The spinless Salpeter equation for a particle of mass 1 in a linear potential with an exponential centre

In the continuum in three dimensions (ħ = c = 1), H = √(p² + 1) + V(r), with V = r + 8e^(−r). Bound the lowest level E for ℓ = 0, 1 and 3. Gaps are relative to the kinetic energy, without the rest mass.

Bounds are rounded outwards (lower ones down, upper ones up). Gaps and other percentages come from the printed numbers.

Two local substitutes for the root give lower bounds. One is Herbst's inequality, which in the sector ℓ is |p| ≥ C/r with C = 2Γ(ℓ/2 + 1)²/Γ(ℓ/2 + ½)². It's applied after √(p² + 1) ≥ s|p| + √(1 − s²) for any s in [0, 1]. The other uses that the square root is operator monotone: for any φ(r), 1 + p² ≥ M = 1 + φ′ + (2ℓ + 2)φ/r − φ², so H ≥ V + √M if M ≥ 0. From above, the root lies below each tangent (1 + p² + μ²)/(2μ), which gives a Schrödinger operator, and Ritz's method can take it exactly in momentum space. All bounds are proved in interval arithmetic. Brackets show the gap to the best bound on the other side.

For ℓ = 0, where the kinetic energy is about 0.247 (uncertified):
- With C = 2/π and s = 0.29, V + 0.29C/r ≥ 3.1673, with its minimum at r ≈ 2.1, and the mass adds about 0.9570, so E ≥ 4.124 (161%).
- φ = 21r/(100 + r²) gives M = 1 + 63/(100 + r²) − 483r²/(100 + r²)² and E ≥ 4.264 (105%), tightest at r ≈ 2.2.
- The best φ solves a Klein–Gordon problem: a validated node count shows 1 + p² ≥ max(4.501 − V, 0)², so E ≥ 4.501 (8.6%).
- The nonrelativistic tangent μ = 1 adds 1 to the level of p²/2 + V, at most 3.5754, so E ≤ 4.576 (30%).
- The tangent μ = 1.25 adds 1.025 to the level of p²/2.5 + V, at most 3.5226, so E ≤ 4.548 (19%).
- The radial function e^(−0.67r) has ⟨V⟩ ≈ 3.7411 and ⟨p²⟩ = 0.4489, so Jensen's inequality would put its kinetic term below 1.2038. Its momentum density, ∝ p²/(p² + 0.4489)⁴, gives about 1.1826, so E ≤ 4.924 (171%).
- Polynomials of 4, 6 and 8 terms times e^(−2.5r) give E ≤ 4.5495, 4.5235 and 4.5223 (1.1 s).
So 4.501 ≤ E ≤ 4.5223, a gap of 8.6%. The last Ritz step gained 5.6% of that.

For ℓ = 1, where the kinetic energy is about 0.424 (uncertified):
- With C = π/2 and s = 0.57, V + 0.57C/r ≥ 3.4909, with its minimum at r ≈ 2.3, and the mass adds about 0.8216, so E ≥ 4.312 (92%).
- φ = 12r/(25 + r²) gives M = 1 + 60/(25 + r²) − 168r²/(25 + r²)² and E ≥ 4.513 (45%), tightest at r ≈ 2.4.
- φ = 23r/(25 + r²) − r/√(1 + r²) gives M = 1 − 5/√(1 + r²) − r²/(1 + r²) + 115/(25 + r²) + r²/(1 + r²)^(3/2) + 46r²/((25 + r²)√(1 + r²)) − 575r²/(25 + r²)² and E ≥ 4.575 (30%), tightest at r ≈ 2.4.
- The best φ gives E ≥ 4.691 (2.8%).
- The nonrelativistic tangent μ = 1 adds 1 to the level of p²/2 + V, at most 3.8063, so E ≤ 4.807 (27%).
- The tangent μ = 1.43 adds about 1.0647 to the level of p²/2.86 + V, at most 3.6589, so E ≤ 4.724 (7.8%).
- The radial function r e^(−r) has ⟨V⟩ = 1727/486 ≈ 3.5535 and ⟨p²⟩ = 1, so Jensen's inequality would put its kinetic term below 1.4143. Its momentum density, ∝ p⁴/(p² + 1)⁶, gives about 1.3797, so E ≤ 4.934 (57%).
- Polynomials of 4, 6 and 8 terms times r e^(−3r) give E ≤ 4.73930, 4.70342 and 4.70281 (1.2 s).
So 4.691 ≤ E ≤ 4.70281, a gap of 2.8%. The last Ritz step gained 5.2% of that.

For ℓ = 3, where the kinetic energy is about 0.860 (uncertified):
- With C = 9π/8 and s = 0.81, V + 0.81C/r ≥ 4.295, with its minimum at r ≈ 2.6, and the mass adds about 0.5864, so E ≥ 4.881 (40%).
- φ = 17r/(25 + r²) gives M = 1 + 153/(25 + r²) − 323r²/(25 + r²)² and E ≥ 5.103 (14%), tightest at r ≈ 2.7.
- φ = 28r/(25 + r²) − r/√(1 + r²) gives M = 1 − 9/√(1 + r²) − r²/(1 + r²) + 252/(25 + r²) + r²/(1 + r²)^(3/2) + 56r²/((25 + r²)√(1 + r²)) − 840r²/(25 + r²)² and E ≥ 5.140 (9.7%), tightest at r ≈ 2.7.
- The best φ gives E ≥ 5.2168 (0.81%).
- The nonrelativistic tangent μ = 1 adds 1 to the level of p²/2 + V, at most 4.55918, so E ≤ 5.5592 (40%).
- The tangent μ = 1.88 adds about 1.20596 to the level of p²/3.76 + V, at most 4.04229, so E ≤ 5.2483 (3.7%).
- The radial function r³ e^(−1.6r) has ⟨V⟩ ≈ 3.50464 and ⟨p²⟩ = 2.56, so Jensen's inequality would put its kinetic term below 1.88680. Its momentum density, ∝ p⁸/(p² + 2.56)¹⁰, gives about 1.83484, so E ≤ 5.3395 (14%).
- Polynomials of 4, 6 and 8 terms times r³ e^(−3r) give E ≤ 5.22667, 5.22403 and 5.22375 (1.5 s).
So 5.2168 ≤ E ≤ 5.22375, a gap of 0.81%. The last Ritz step gained 4.0% of that.

The step from ℓ = 0 to ℓ = 1 is therefore between 0.168 and 0.202.